Binary alloy on the square lattice, with V₁, V₂, V₃, W₁ and W₂

The infinite square lattice consists of the integer points (x, y), with metric R² = x² + y². Each site has an occupation n = 0 or 1, and H = Σ V nᵢnⱼ + Σ W nᵢnⱼnₖ, counting each pair once, with couplings labelled by symmetry class. A solute atom has n = 1, and a host atom n = 0. W₁ acts on every image of the right triangle (0,0), (1,0), (0,1) (4 per site). W₂ acts on every image of the straight row (0,0), (1,0), (2,0) (2 per site).

class | R² | example | pairs per site
1 | 1 | (0,0) to (1,0) | 2
2 | 2 | (0,0) to (1,1) | 2
3 | 4 | (0,0) to (2,0) | 2

Bound the least energy per site E₀ at each concentration θ from 0 to 1, for (V₁, V₂, V₃, W₁, W₂) = (3, 1, 1, 1, 1), (20, 6, 1, 2, −2), (8, 2, 2, 2, −1), (10, 1, 2, 1, 3) and (6, 4, 1, −1, 1).

With spatial averages θ = ⟨n⟩, P = ⟨nᵢnⱼ⟩ and T = ⟨nᵢnⱼnₖ⟩, the energy per site is E = 2V₁P₁ + 2V₂P₂ + 2V₃P₃ + 4W₁T₁ + 2W₂T₂. An inequality that holds in every state of a small cluster can be averaged over all the cluster's symmetry images. That makes it a linear constraint on these moments in any configuration, periodic or not. Below, a, b, c, … are the values on a cluster's sites, in order, and brackets give the classes of their pairs. Coexisting domains of two structures attain the chord between their points (θ, E). Kanamori's method proves a chord to be E₀ by writing E minus the chord as a sum of nonnegative terms.

For (3, 1, 1, 1, 1), E = 6P₁ + 2P₂ + 2P₃ + 4T₁ + 2T₂. A search of periodic cells suggests these structures, with moments (θ, P₁, P₂, P₃, T₁, T₂):
I: the pure host; (0, 0, 0, 0, 0, 0); E = 0
II: solute atoms only where 2x − y ≡ 0 mod 5 (5-site √5×√5 cell); (1/5, 0, 0, 0, 0, 0); E = 0
III: solute atoms only where x − y ≡ 0 mod 3 (3-site cell); (1/3, 0, 1/6, 0, 0, 0); E = 1/3
IV: solute atoms only where 2x + y ≡ 0, 1 mod 4 (4-site cell); (1/2, 1/8, 1/4, 1/4, 0, 0); E = 7/4
V: host atoms only where x − y ≡ 0 mod 3 (3-site cell); (2/3, 1/3, 1/2, 1/3, 1/6, 0); E = 13/3
VI: host atoms only where 2x − y ≡ 0 mod 5 (5-site √5×√5 cell); (4/5, 3/5, 3/5, 3/5, 2/5, 2/5); E = 42/5
VII: the pure solute; (1, 1, 1, 1, 1, 1); E = 16

Chord I–II is exact, as E = 6P₁ + 2P₂ + 2P₃ + 4T₁ + 2T₂ ≥ 0.
On the centred square a (0,−1), b (−1,0), c (0,0), d (1,0), e (0,1) [ac, bc, cd, ce in class 1; ab, ad, be, de in 2; ae, bd in 3], the integer N = a+b+c+d+e has ⟨N⟩ = 5θ and ⟨N²⟩ = 5θ + 8P₁ + 8P₂ + 4P₃, so (N−1)(N−2) ≥ 0 gives L₁ = 1 − 5θ + 4P₁ + 4P₂ + 2P₃ ≥ 0.
Chord II–III is exact, as E − ((5/2)θ − 1/2) = (1/2)L₁ + 4P₁ + P₃ + 4T₁ + 2T₂ ≥ 0.
On the straight row a (0,0), b (1,0), c (2,0) [ab, bc in 1; ac in 3; abc in T₂], L₂ = ⟨(1−a)(1−b)(1−c)⟩ = 1 − 3θ + 2P₁ + P₃ − T₂ ≥ 0.
On the sites of L₁, N = a+b+2c+d+e has ⟨N⟩ = 6θ and ⟨N²⟩ = 8θ + 16P₁ + 8P₂ + 4P₃, so (N−2)(N−3) ≥ 0 gives L₃ = 3 − 11θ + 8P₁ + 4P₂ + 2P₃ ≥ 0.
Chord III–IV is exact, as E − ((17/2)θ − 5/2) = L₂ + (1/2)L₃ + 4T₁ + 3T₂ ≥ 0.
On (0,0), (1,0), (0,1) [ab, ac in 1; bc in 2; abc in T₁], L₄ = ⟨(1−a)(1−b)(1−c)⟩ = 1 − 3θ + 2P₁ + P₂ − T₁ ≥ 0.
On the square a (0,0), b (1,0), c (0,1), d (1,1), add these lines, whose means follow the arrows:
  a + b + c + d → 4θ
  −2(ab + ac + bd + cd) → −8P₁
  −2(ad + bc) → −4P₂
  3(abc + abd + acd + bcd) → 12T₁
Over 2⁴ states the least sum is 0, so L₅ = θ − 2P₁ − P₂ + 3T₁ ≥ 0.
On the sites of L₁, N = a+b+2c+d+e has ⟨N⟩ = 6θ and ⟨N²⟩ = 8θ + 16P₁ + 8P₂ + 4P₃, so (N−3)(N−4) ≥ 0 gives L₆ = 6 − 17θ + 8P₁ + 4P₂ + 2P₃ ≥ 0.
Chord IV–V is exact, as E − ((31/2)θ − 6) = L₂ + 2L₄ + 2L₅ + (1/2)L₆ + 3T₂ ≥ 0.
On (0,0), (2,0) [in class 3], L₇ = ⟨(1−a)(1−b)⟩ = 1 − 2θ + P₃ ≥ 0.
On the sites of L₄, ⟨b(1−a)(1−c) + c(1−a)(1−b)⟩ = 2θ − 2P₁ − 2P₂ + 2T₁, so L₈ = θ − P₁ − P₂ + T₁ ≥ 0.
On the sites of L₂, ⟨a(1−b)(1−c) + c(1−a)(1−b)⟩ = 2θ − 2P₁ − 2P₃ + 2T₂, so L₉ = θ − P₁ − P₃ + T₂ ≥ 0.
On the sites of L₁, N = a+b+c+d+e has ⟨N⟩ = 5θ and ⟨N²⟩ = 5θ + 8P₁ + 8P₂ + 4P₃, so (N−3)(N−4) ≥ 0 gives L₁₀ = 6 − 15θ + 4P₁ + 4P₂ + 2P₃ ≥ 0.
Chord V–VI is exact, as E − ((61/2)θ − 16) = 6L₄ + L₇ + 10L₈ + 2L₉ + (3/2)L₁₀ ≥ 0.
On (0,0), (1,1) [in class 2], L₁₁ = ⟨(1−a)(1−b)⟩ = 1 − 2θ + P₂ ≥ 0.
Chord VI–VII is exact, as E − (38θ − 22) = 12L₂ + 4L₇ + 4L₈ + 14L₉ + 6L₁₁ ≥ 0.

The formation energies E − 16θ are −16/5 (II), −5 (III), −25/4 (IV), −19/3 (V) and −22/5 (VI). A linear program at fixed θ also bounds E₀, starting from the range that the one-site moment leaves each term alone (Fréchet's inequalities). The table gives its bound at the θ of II, III, IV, V and VI as larger clusters are admitted, and the worst gap there, relative to the 17/9 by which V beats a random arrangement with the same θ, which has E = 56/9.

θ | 1/5 | 1/3 | 1/2 | 2/3 | 4/5 | gap
each term alone (Fréchet) | 0 | 0 | 0 | 10/3 | 42/5 | 93%
plus L on ≤ 3 sites | 0 | 0 | 3/2 | 10/3 | 42/5 | 53%
plus L on ≤ 4 sites | 0 | 0 | 3/2 | 13/3 | 42/5 | 18%
plus L on ≤ 5 sites | 0 | 1/3 | 7/4 | 13/3 | 42/5 | 0

For (20, 6, 1, 2, −2), E = 40P₁ + 12P₂ + 2P₃ + 8T₁ − 4T₂. The candidates are:
I: θ = 0, E = 0
II: θ = 1/5, E = 0
VIII: solute atoms only where 2x + y ≡ 0 mod 4 (4-site cell); (1/4, 0, 0, 1/8, 0, 0); E = 1/4
III: θ = 1/3, E = 2
IX: solute atoms only where x + y ≡ 0 mod 2 (2-site √2×√2 cell); (1/2, 0, 1/2, 1/2, 0, 0); E = 7
X: host atoms only at (0,0), with periods (2,0), (0,2) (4-site 2×2 cell); (3/4, 1/2, 1/2, 3/4, 1/4, 1/2); E = 55/2
VII: θ = 1, E = 58

On (0,0), (1,0), (2,0) [ab, bc in class 1; abc in T₂], ⟨ab(1−c) + bc(1−a)⟩ = 2P₁ − 2T₂, so L₁₂ = P₁ − T₂ ≥ 0.
Chord I–II is exact, as E = 4L₁₂ + 36P₁ + 12P₂ + 2P₃ + 8T₁ ≥ 0.
Chord II–VIII is exact, as E − (5θ − 1) = L₁ + 4L₁₂ + 32P₁ + 8P₂ + 8T₁ ≥ 0.
On the square a (0,0), b (1,0), c (0,1), d (1,1) [ab, ac, bd, cd in 1; ad, bc in 2], N = a+b+c+d has ⟨N⟩ = 4θ and ⟨N²⟩ = 4θ + 8P₁ + 4P₂, so (N−1)(N−2) ≥ 0 gives L₁₃ = 1 − 4θ + 4P₁ + 2P₂ ≥ 0.
Chord VIII–III is exact, as E − (21θ − 5) = L₁ + 4L₁₂ + 4L₁₃ + 16P₁ + 8T₁ ≥ 0.
Chord III–IX is exact, as E − (30θ − 8) = 2L₂ + 2L₁₂ + 6L₁₃ + 10P₁ + 8T₁ ≥ 0.
Chord IX–X is exact, as E − (82θ − 34) = 12L₂ + 22L₄ + 10L₅ + 10L₉ + 2L₁₂ ≥ 0.
Chord X–VII is exact, as E − (122θ − 64) = 44L₂ + 8L₈ + 42L₉ + 20L₁₁ + 2L₁₂ ≥ 0.
The formation energies E − 58θ are −58/5 (II), −57/4 (VIII), −52/3 (III), −22 (IX) and −16 (X). At θ = 1/2 the linear program's bound, with Fréchet's inequalities always kept, drops from 7 to 13/2 without L₂. No other single L matters there.

For (8, 2, 2, 2, −1), E = 16P₁ + 4P₂ + 4P₃ + 8T₁ − 2T₂. The candidates are:
I: θ = 0, E = 0
II: θ = 1/5, E = 0
III: θ = 1/3, E = 2/3
IX: θ = 1/2, E = 4
V: θ = 2/3, E = 10
XI: host atoms only where 2x + y ≡ 0 mod 4 (4-site cell); (3/4, 1/2, 1/2, 5/8, 1/4, 3/8); E = 55/4
VI: θ = 4/5, E = 84/5
VII: θ = 1, E = 30

Chord I–II is exact, as E = 2L₁₂ + 14P₁ + 4P₂ + 4P₃ + 8T₁ ≥ 0.
Chord II–III is exact, as E − (5θ − 1) = L₁ + 2L₁₂ + 10P₁ + 2P₃ + 8T₁ ≥ 0.
Chord III–IX is exact, as E − (20θ − 6) = 4L₂ + 2L₁₃ + 8T₁ + 2T₂ ≥ 0.
Chord IX–V is exact, as E − (36θ − 14) = 4L₂ + 10L₄ + 6L₅ + 2T₂ ≥ 0.
Chord V–XI is exact, as E − (45θ − 20) = 10L₂ + 4L₄ + 4L₅ + 8L₉ + L₁₀ ≥ 0.
Chord XI–VI is exact, as E − (61θ − 32) = 2L₂ + 16L₄ + 24L₈ + L₁₀ + 8L₁₁ ≥ 0.
Chord VI–VII is exact, as E − (66θ − 36) = 2L₂ + 20L₄ + 2L₇ + 28L₈ + 12L₁₁ ≥ 0.
The formation energies E − 30θ are −6 (II), −28/3 (III), −11 (IX), −10 (V), −35/4 (XI) and −36/5 (VI). At θ = 1/2 the linear program's bound drops from 4 to 3 without L₂. No other single L matters there.

For (10, 1, 2, 1, 3), E = 20P₁ + 2P₂ + 4P₃ + 4T₁ + 6T₂. The candidates are:
I: θ = 0, E = 0
II: θ = 1/5, E = 0
III: θ = 1/3, E = 1/3
IX: θ = 1/2, E = 3
V: θ = 2/3, E = 29/3
VI: θ = 4/5, E = 98/5
VII: θ = 1, E = 36

Chord I–II is exact, as E = 20P₁ + 2P₂ + 4P₃ + 4T₁ + 6T₂ ≥ 0.
Chord II–III is exact, as E − ((5/2)θ − 1/2) = (1/2)L₁ + 18P₁ + 3P₃ + 4T₁ + 6T₂ ≥ 0.
Chord III–IX is exact, as E − (16θ − 5) = 4L₂ + L₁₃ + 8P₁ + 4T₁ + 10T₂ ≥ 0.
Chord IX–V is exact, as E − (40θ − 17) = 12L₂ + 5L₄ + 3L₅ + 8L₉ + 10T₂ ≥ 0.
Chord V–VI is exact, as E − ((149/2)θ − 40) = 24L₂ + 7L₇ + 4L₈ + 30L₉ + (3/2)L₁₀ ≥ 0.
Chord VI–VII is exact, as E − (82θ − 46) = 30L₄ + 10L₇ + 34L₈ + 6L₉ + 6L₁₁ ≥ 0.
The formation energies E − 36θ are −36/5 (II), −35/3 (III), −15 (IX), −43/3 (V) and −46/5 (VI).

For (6, 4, 1, −1, 1), E = 12P₁ + 8P₂ + 2P₃ − 4T₁ + 2T₂. The candidates are:
I: θ = 0, E = 0
II: θ = 1/5, E = 0
VIII: θ = 1/4, E = 1/4
XII: solute atoms only where 2x − y ≡ 0, 1 mod 5 (5-site √5×√5 cell); (2/5, 1/10, 1/10, 1/10, 0, 0); E = 11/5
IV: θ = 1/2, E = 4
V: θ = 2/3, E = 8
VI: θ = 4/5, E = 62/5
VII: θ = 1, E = 20

On (0,0), (1,0), (0,1) [bc in class 2; abc in T₁], L₁₄ = ⟨bc(1−a)⟩ = P₂ − T₁ ≥ 0.
Chord I–II is exact, as E = 4L₁₄ + 12P₁ + 4P₂ + 2P₃ + 2T₂ ≥ 0.
Chord II–VIII is exact, as E − (5θ − 1) = L₁ + 4L₁₄ + 8P₁ + 2T₂ ≥ 0.
On the sites of L₅, add:
  −4(a + b + c + d) → −16θ
  4(ab + ac + bd + cd) → 16P₁
  4(ad + bc) → 8P₂
  −3(abc + abd + acd + bcd) → −12T₁
Over 2⁴ states the least sum is −4, so L₁₅ = 1 − 4θ + 4P₁ + 2P₂ − 3T₁ ≥ 0.
Chord VIII–XII is exact, as E − (13θ − 3) = L₁ + (2/3)L₁₃ + (4/3)L₁₅ + 2T₂ ≥ 0.
On the sites of L₁, N = a+b+c+d+e has ⟨N⟩ = 5θ and ⟨N²⟩ = 5θ + 8P₁ + 8P₂ + 4P₃, so (N−2)(N−3) ≥ 0 gives L₁₆ = 3 − 10θ + 4P₁ + 4P₂ + 2P₃ ≥ 0.
Chord XII–IV is exact, as E − (18θ − 5) = 2L₁₅ + L₁₆ + 2T₁ + 2T₂ ≥ 0.
On a (0,0), b (1,0), c (2,0), d (0,1), e (1,1), f (2,1), g (0,2), k (1,2), l (2,2), add:
  −(a + c + g + l) − 2(b + d + f + k) − 6e → −18θ
  2(be + de + ef + ek) → 8P₁
  ae + bd + bf + ce + dk + eg + el + fk → 8P₂
  −(bde + bef + dek + efk) → −4T₁
  abc + adg + cfl + gkl → 4T₂
Over 2⁹ states the least sum is −6, so L₁₇ = 3 − 9θ + 4P₁ + 4P₂ − 2T₁ + 2T₂ ≥ 0.
Chord IV–V is exact, as E − (24θ − 8) = 2L₂ + 2L₁₇ ≥ 0.
Chord V–VI is exact, as E − (33θ − 14) = 2L₂ + 4L₄ + 2L₇ + 4L₉ + L₁₀ ≥ 0.
Chord VI–VII is exact, as E − (38θ − 18) = 6L₂ + 4L₄ + 4L₇ + 8L₉ + 4L₁₁ ≥ 0.
The formation energies E − 20θ are −4 (II), −19/4 (VIII), −29/5 (XII), −6 (IV), −16/3 (V) and −18/5 (VI).

The searches whose results were kept took 0.4 s, with candidate clusters and inequalities already listed.